Particular solutions in a notched octagon

The vertices are A(0, 0), B(5, 0), C(8, 1), D(8, 2), E(7, 3), F(3, 3), G(3, 1) and H(0, 2), anticlockwise. Enclose the lowest eigenvalues of the continuum −∇² with hard walls.

Bounds are rounded outwards (lower ones down, upper ones up), and the relative error ε is rounded up.

In polar coordinates about a corner, with θ = 0 on the next side and continuous across the polygon, write [ν] = J_ν(1.3r) sin νθ. If ν is a multiple of 180°/angle, this vanishes on both adjacent sides. The sum u of the terms below solves −∇²u = 1.3²u exactly, and is fitted to be small on the walls. Every fit starts from an accurate finite-element estimate of the level.

corner | angle | terms | r, θ at (5, 1.5) | value there
A | 90° | −0.11[2] | 5.220, 16.7° | 0.019
B | 161.57° | 0.96[1.114] + 0.6[2.228] + 0.34[3.342] | 1.500, 71.6° | 0.571
C | 108.43° | −0.44[1.660] + 1.06[3.320] | 3.041, 80.5° | −0.496
D | 135° | −0.33[4/3] + 0.31[8/3] | 3.041, 54.5° | 0.040
E | 135° | 0.27[4/3] − 0.43[8/3] | 2.500, 36.9° | −0.099
F | 90° | 0.23[2] | 2.500, 53.1° | 0.106
G | 288.43° | 0.47[0.624] − 0.73[1.248] + 0.66[1.872] + 0.25[2.496] − 0.86[3.120] + 0.58[3.744] | 2.062, 212.5° | 0.909
H | 71.57° | −0.4[2.515] | 5.025, 84.3° | −0.044

side | u at its midpoint, corner by corner | proved bound on its size along the side
AB | 0.0833 − 0.0219 + 0.0856 − 0.0280 − 0.0009 − 0.1318 = −0.0137 | 0.018
BC | −0.0003 − 0.2331 + 0.1836 − 0.0313 + 0.0946 − 0.0108 = 0.0027 | 0.017
CD | −0.008 + 0.106 + 0.094 − 0.040 − 0.180 + 0.058 = 0.030 | 0.035
DE | −0.016 + 0.182 − 0.016 − 0.011 − 0.161 + 0.051 = 0.029 | 0.035
EF | 0.021 + 0.011 − 0.056 + 0.117 + 0.002 − 0.087 = 0.008 | 0.031
FG | −0.0157 − 0.1185 + 0.0579 + 0.0340 − 0.0760 + 0.1300 = 0.0117 | 0.013
GH | −0.0522 − 0.0617 + 0.2560 − 0.1155 + 0.0802 − 0.1091 = −0.0023 | 0.011
HA | 0.0498 − 0.0855 + 0.0322 + 0.0129 − 0.0329 + 0.0337 = 0.0102 | 0.013

On the disc of radius 1.4 about (5, 1.5), the angular mean of u is 1.006 J₀(1.3r), whose square integrates to 1.006²π×1.4²(J₀² + J₁²), with J₀ = 0.328 and J₁ = 0.582 at the rim. So ‖u‖ ≥ 1.66. Then ε = (wall maximum)√area/‖u‖ ≤ 0.035√17.5/1.66 ≤ 0.089, and Moler–Payne puts a level between 1.3²/(1 ± ε), in [1.55, 1.86]. It is λ₁, since finite elements prove λ₂ ≥ 3.05. Longer sums, with the wavenumber refitted, give:

terms | relative error ε | lower | upper | time
24 | 0.028 | 1.650 | 1.746 | 0.6 s
32 | 0.0077 | 1.685 | 1.712 | 0.6 s
40 | 0.0028 | 1.6932 | 1.7028 | 0.7 s
48 | 0.0014 | 1.6956 | 1.7005 | 0.8 s

With one corner left out and all 40 terms placed at the others, ε is 0.51 without G (ν = 0.624), 0.049 without B (ν = 1.114), 0.024 without E (ν = 4/3), 0.0094 without D (ν = 4/3), 0.0056 without C (ν = 1.660), 0.0033 without F (ν = 2), 0.0031 without A (ν = 2) and 0.0026 without H (ν = 2.515).

Higher levels are enclosed in the same way, and numbered by finite-element bounds on their neighbours.

level | the one before ≤ | the next ≥ | ε, 48 terms | enclosure
2 | 1.70 | 5.03 | 0.0035 | 3.079 to 3.101
3 | 3.09 | 5.17 | 0.0054 | 5.109 to 5.165
4 | 5.14 | 5.36 | 0.0011 | 5.252 to 5.265